Boundary terms in a cluster bound for the Hubbard model of poly(azomethine ethynylene)

An infinite chain of C3HN units is modelled by one π orbital on each of the sites A, C, D (carbon); B (imine nitrogen). Each cell's bonds, with the far end's cell offset in brackets, are of four types:
  α: C–D, with t = 3
  β: A–B, with t = 2.6
  γ: B–C, with t = 2.2
  δ: D–A(1), with t = 2.2
Each site has two bonds.

  H = −Σ_bonds t T_ij + Σ_sites [(U/2) q_i² + ε q_i],

with T_ij = Σ_σ (c†_iσ c_jσ + h.c.) and q_i = n_i − 1. Here U = 8; ε = 0 on A, C and D; ε = −1.2 on B. Energies are in eV. There is n = 1 electron per site, and e is the ground-state energy per site.

Take the cluster C0 D0 A1 B1 C1 D1, with sites numbered 1 to 6 in that order. Sites are named by position, so B1 is site B of cell 1. Which equalities between the means of equivalent operators raise its lower bound on e most, starting from equal weights?

Bounds are rounded outwards (lower ones down, upper ones up). Gaps and percentages come from the printed numbers.

Averaging a ground state over the lattice's symmetries keeps its energy and gives equivalent terms equal means. So if a cluster operator h has the same total coefficient, for each type of term, as one cell of H − μ Σ q_i, then 4e = ⟨h⟩, which is at least the lowest level λ of h over all sectors of particle number and Sᶻ. Each bound has its own best μ, and a cluster's means refer to a mixture of the lowest states of h with the right density. The cluster has the bonds α 12 56, β 34, γ 45, δ 23. Equal weights give
  h = −1.5(T_12 + T_56) − 2.6 T_34 − 2.2(T_23 + T_45) + 4(q_3² + q_4²) + 2(q_1² + q_2² + q_5² + q_6²) − 1.2 q_4 − μ[(q_3 + q_4) + 0.5(q_1 + q_2 + q_5 + q_6)],
and e ≥ −1.8991 at μ ≈ −1.20. The largest sector has 400 states. Some of the means that should agree are (uncertified)
  q_1² 0.211, q_5² 0.294;
  q_2² 0.294, q_6² 0.211.

Upper bounds come from trial states. Uncorrelated sites, filled at random so as to minimize just the on-site terms, have energy 0. A Hartree–Fock state (local spins up to 0.33, hardly any net spin) gives e ≤ −1.4524. Matrix-product states of bond dimension 16 and 40 give e ≤ −1.7579 and −1.7594. A gap is the distance from a lower bound to −1.7594, relative to the energy 1.7594 gained over the uncorrelated sites.

If operators F and G are equivalent in the lattice, a multiple of F − G may be added to h, and the best one forces ⟨F⟩ = ⟨G⟩. We write X_ij = Σ_σ (c†_iσ c_jσ + h.c.)(n_i,−σ − ½). For the four types of operator whose means disagree most, among simple ones on up to three orbitals, imposing just the most violated relation gives
  q_5² − q_1², with mean 0.083: e ≥ −1.8909;
  q_2² − q_6², with mean 0.083: e ≥ −1.8909;
  q_2 − q_6, with mean 0.003: e ≥ −1.8991;
  q_1 − q_5, with mean 0.003: e ≥ −1.8991.
Each step below makes such trials and keeps the best, reoptimizing all coefficients. An arrow is a translation, and ~ another symmetry.
step | F | G | their sites | ⟨F⟩, ⟨G⟩ before | both after | lower bound | its rise as a share of the starting gap
1 | q_5² | q_1² | C1 → C0 | 0.294, 0.211 | 0.261 | −1.8909 | 5.9%
2 | q_2² | q_6² | D0 → D1 | 0.320, 0.192 | 0.280 | −1.8620 | 21%
3 | q_6 | q_2 | D1 → D0 | 0.009, 0.004 | 0.005 | −1.8620 | 0%
4 | X_56 | X_12 | C1 D1 → C0 D0 | −0.001, −0.009 | −0.004 | −1.8620 | 0%

At step 2 the largest mismatch, 0.160 between T_12 and T_56, would have gained 0.0090, against 0.0289 for the one kept. Step 4 brings in operators that h did not contain. Rounded to three decimals, the final certificate, at μ = −1.205, adds to h
  1.669(q_5² − q_1²) + 1.669(q_2² − q_6²) + 0.036(q_6 − q_2) + 0.022(X_56 − X_12).
With 0, 1, 2, … electrons the lowest levels are about 12.38, 5.08, −0.76, −4.49, −6.92, −7.24, −7.448, −6.01, −4.46, −0.83, 4.09, 11.12, 19.62. The proved minimum gives e ≥ −7.4479/4 ≥ −1.8620.

Optimizing the weights of H's terms imposes 5 relations and gives −1.8620. Whole families, with S_i the spin at i, P_ij = c†_i↑ c†_i↓ c_j↓ c_j↑ + h.c. and Y_ij = Σ_σ (c†_iσ c_jσ + h.c.)(n_i,−σ − n_j,−σ)², add next to nothing to that. The trials were of X_ij, q_i q_j², q_i q_j, S_i·S_j, P_ij, Y_ij and q_i² q_j², alone and in combination.

The gap 0.1026 of the best bound splits among the terms of H by the difference of their uncertified means:
term | coefficient per site | mean in the bound | in the best trial state | part of the gap
q_i² on A | 1 | 0.27165 | 0.24665 | −0.025
q_i² on B | 1 | 0.27165 | 0.24911 | −0.023
q_i on B | −0.3 | 0.04948 | 0.05695 | −0.002
q_i² on C | 1 | 0.27958 | 0.26509 | −0.014
q_i² on D | 1 | 0.27958 | 0.26484 | −0.015
T_ij on α bonds | −0.75 | 1.52172 | 1.51127 | 0.008
T_ij on β bonds | −0.65 | 1.33979 | 1.44806 | −0.070
T_ij on γ bonds | −0.55 | 0.85219 | 0.63020 | 0.122
T_ij on δ bonds | −0.55 | 0.85218 | 0.63039 | 0.122

Result: −1.8620 ≤ e ≤ −1.7594 eV, a gap of 5.8%. The lower bound comes from step 4, as worked above. The best mean-field energy found, −1.4524, is too high by 0.3070 to 0.4096.